Frustration among ten commuting Pauli strings on four qubits

Each site has a spin ½ with Pauli matrices X, Y, Z, and a string is a product of these. Using the relations among its commuting terms, find the lowest eigenvalue E₀ of
  (a) H = 2X₁Z₂ − X₁X₃ − X₁Z₄ + 2Z₂X₃ + 2Z₂Z₄ + X₃Z₄ − Y₁Y₂Z₃X₄ − 2Z₁Y₂Z₃Y₄ − 2Y₁X₂Z₃Y₄ − X₁Z₂X₃Z₄
  (b) H = −Z₁X₂ − Z₁Y₃ + Z₁X₄ − X₂Y₃ + X₂X₄ − Y₃X₄ − X₁Y₂Z₃Y₄ − Z₁X₂Y₃X₄ − Y₁Z₂Z₃Y₄ − Y₁Z₂X₃Z₄
  (c) H = 2X₁Z₂ − 3X₁Z₃ − 3X₁X₄ − 3Z₂Z₃ − 3Z₂X₄ − 5Z₃X₄ + 5Y₁Y₂Y₃Y₄ − 4Z₁Y₂X₃Y₄ + 4Z₁X₂Y₃Y₄ − 2Z₁X₂X₃Z₄
  (d) H = −Z₁X₂ + Z₁Y₃ + Z₁Z₄ − X₂Y₃ − X₂Z₄ + Y₃Z₄ + X₁Y₂X₃Y₄ − Y₁Z₂Z₃X₄ − Y₁Y₂Z₃Y₄ − X₁Z₂Z₃Y₄

(a) Give each string the sign that H favours: g₁ = −X₁Z₂, g₂ = X₁X₃, g₃ = X₁Z₄, g₄ = −Z₂X₃, g₅ = −Z₂Z₄, g₆ = −X₃Z₄, g₇ = Y₁Y₂Z₃X₄, g₈ = Z₁Y₂Z₃Y₄, g₉ = Y₁X₂Z₃Y₄, g₁₀ = X₁Z₂X₃Z₄. With the projectors uₖ = (1 − gₖ)/2,
  H = −15 + 4u₁ + 2u₂ + 2u₃ + 4u₄ + 4u₅ + 2u₆ + 2u₇ + 4u₈ + 4u₉ + 2u₁₀.

Where a product is −1, at least one factor is −1. Among the frustrated products are
  g₂g₅g₁₀ = (−X₁Z₂X₃Z₄)(X₁Z₂X₃Z₄) = −1, so u₂ + u₅ + u₁₀ ≥ 1
  g₃g₇g₈ = (−Z₁Y₂Z₃Y₄)(Z₁Y₂Z₃Y₄) = −1, so u₃ + u₇ + u₈ ≥ 1
  g₄g₅g₆ = (X₃Z₄)(−X₃Z₄) = −1, so u₄ + u₅ + u₆ ≥ 1
With weights 2, 2 and 2 they add up to 2u₂ + 2u₃ + 2u₄ + 4u₅ + 2u₆ + 2u₇ + 2u₈ + 2u₁₀ ≥ 6. No coefficient exceeds H's, so E₀ ≥ −15 + 6 = −9.

The strings g₁, g₂, g₃ and g₇ are independent, so some state has g₁ = g₂ = g₃ = 1, g₇ = −1. In it
  g₄ = g₁g₂ = 1
  g₅ = g₁g₃ = 1
  g₆ = −g₂g₃ = −1
  g₈ = −g₃g₇ = 1
  g₉ = −g₁g₃g₇ = 1
  g₁₀ = −g₁g₂g₃ = −1
It pays for g₆, g₇ and g₁₀, and has energy −15 + 2 + 2 + 2 = −9. The bounds meet, so E₀ = −9.

(b) Let g₁ = Z₁X₂, g₂ = Z₁Y₃, g₃ = −Z₁X₄, g₄ = X₂Y₃, g₅ = −X₂X₄, g₆ = Y₃X₄, g₇ = X₁Y₂Z₃Y₄, g₈ = Z₁X₂Y₃X₄, g₉ = Y₁Z₂Z₃Y₄, g₁₀ = Y₁Z₂X₃Z₄. Then
  H = −10 + 2u₁ + 2u₂ + 2u₃ + 2u₄ + 2u₅ + 2u₆ + 2u₇ + 2u₈ + 2u₉ + 2u₁₀.

Among the frustrated products are
  g₁g₇g₉ = (−Y₁Z₂Z₃Y₄)(Y₁Z₂Z₃Y₄) = −1, so u₁ + u₇ + u₉ ≥ 1
  g₂g₃g₆ = (−Y₃X₄)(Y₃X₄) = −1, so u₂ + u₃ + u₆ ≥ 1
  g₂g₅g₈ = (−Z₁X₂Y₃X₄)(Z₁X₂Y₃X₄) = −1, so u₂ + u₅ + u₈ ≥ 1
  g₃g₄g₈ = (−Z₁X₂Y₃X₄)(Z₁X₂Y₃X₄) = −1, so u₃ + u₄ + u₈ ≥ 1
  g₄g₅g₆ = (−Y₃X₄)(Y₃X₄) = −1, so u₄ + u₅ + u₆ ≥ 1
With weights 2, 1, 1, 1 and 1 they add up to 2u₁ + 2u₂ + 2u₃ + 2u₄ + 2u₅ + 2u₆ + 2u₇ + 2u₈ + 2u₉ ≥ 6, so E₀ ≥ −10 + 6 = −4.

The strings g₁, g₂, g₃ and g₇ are independent, so some state has g₁ = g₂ = g₃ = 1, g₇ = −1. In it
  g₄ = g₁g₂ = 1
  g₅ = g₁g₃ = 1
  g₆ = −g₂g₃ = −1
  g₈ = −g₁g₂g₃ = −1
  g₉ = −g₁g₇ = 1
  g₁₀ = −g₁g₂g₃g₇ = 1
It pays for g₆, g₇ and g₈, and has energy −10 + 2 + 2 + 2 = −4. The bounds meet, so E₀ = −4.

(c) Let g₁ = −X₁Z₂, g₂ = X₁Z₃, g₃ = X₁X₄, g₄ = Z₂Z₃, g₅ = Z₂X₄, g₆ = Z₃X₄, g₇ = −Y₁Y₂Y₃Y₄, g₈ = Z₁Y₂X₃Y₄, g₉ = −Z₁X₂Y₃Y₄, g₁₀ = Z₁X₂X₃Z₄. Then
  H = −34 + 4u₁ + 6u₂ + 6u₃ + 6u₄ + 6u₅ + 10u₆ + 10u₇ + 8u₈ + 8u₉ + 4u₁₀.

Among the frustrated products are
  g₁g₃g₅ = (−Z₂X₄)(Z₂X₄) = −1, so u₁ + u₃ + u₅ ≥ 1
  g₂g₇g₈ = (−Z₁Y₂X₃Y₄)(Z₁Y₂X₃Y₄) = −1, so u₂ + u₇ + u₈ ≥ 1
  g₄g₈g₉ = (Z₁X₂Y₃Y₄)(−Z₁X₂Y₃Y₄) = −1, so u₄ + u₈ + u₉ ≥ 1
  g₆g₉g₁₀ = (−Z₁X₂X₃Z₄)(Z₁X₂X₃Z₄) = −1, so u₆ + u₉ + u₁₀ ≥ 1
With weights 4, 6, 2 and 4 they add up to 4u₁ + 6u₂ + 4u₃ + 2u₄ + 4u₅ + 4u₆ + 6u₇ + 8u₈ + 6u₉ + 4u₁₀ ≥ 16, so E₀ ≥ −34 + 16 = −18.

The strings g₁, g₂, g₃ and g₇ are independent, so some state has g₁ = −1, g₂ = g₃ = g₇ = 1. In it
  g₄ = −g₁g₂ = 1
  g₅ = −g₁g₃ = 1
  g₆ = g₂g₃ = 1
  g₈ = −g₂g₇ = −1
  g₉ = −g₁g₇ = 1
  g₁₀ = g₁g₂g₃g₇ = −1
It pays for g₁, g₈ and g₁₀, and has energy −34 + 4 + 8 + 4 = −18. The bounds meet, so E₀ = −18.

(d) Let g₁ = Z₁X₂, g₂ = −Z₁Y₃, g₃ = −Z₁Z₄, g₄ = X₂Y₃, g₅ = X₂Z₄, g₆ = −Y₃Z₄, g₇ = −X₁Y₂X₃Y₄, g₈ = Y₁Z₂Z₃X₄, g₉ = Y₁Y₂Z₃Y₄, g₁₀ = X₁Z₂Z₃Y₄. Then
  H = −10 + 2u₁ + 2u₂ + 2u₃ + 2u₄ + 2u₅ + 2u₆ + 2u₇ + 2u₈ + 2u₉ + 2u₁₀.

Among the frustrated products are
  g₁g₃g₅ = (−X₂Z₄)(X₂Z₄) = −1, so u₁ + u₃ + u₅ ≥ 1
  g₄g₇g₁₀ = (−X₁Z₂Z₃Y₄)(X₁Z₂Z₃Y₄) = −1, so u₄ + u₇ + u₁₀ ≥ 1
With weights 2 and 2 they add up to 2u₁ + 2u₃ + 2u₄ + 2u₅ + 2u₇ + 2u₁₀ ≥ 4, so E₀ ≥ −10 + 4 = −6.

The strings g₁, g₂, g₃ and g₇ are independent, so some state has g₁ = g₂ = g₇ = 1, g₃ = −1. In it
  g₄ = −g₁g₂ = −1
  g₅ = −g₁g₃ = 1
  g₆ = −g₂g₃ = 1
  g₈ = −g₁g₂g₃g₇ = 1
  g₉ = g₂g₇ = 1
  g₁₀ = g₁g₂g₇ = 1
It pays for g₃ and g₄, and has energy −10 + 2 + 2 = −6. The bounds meet, so E₀ = −6.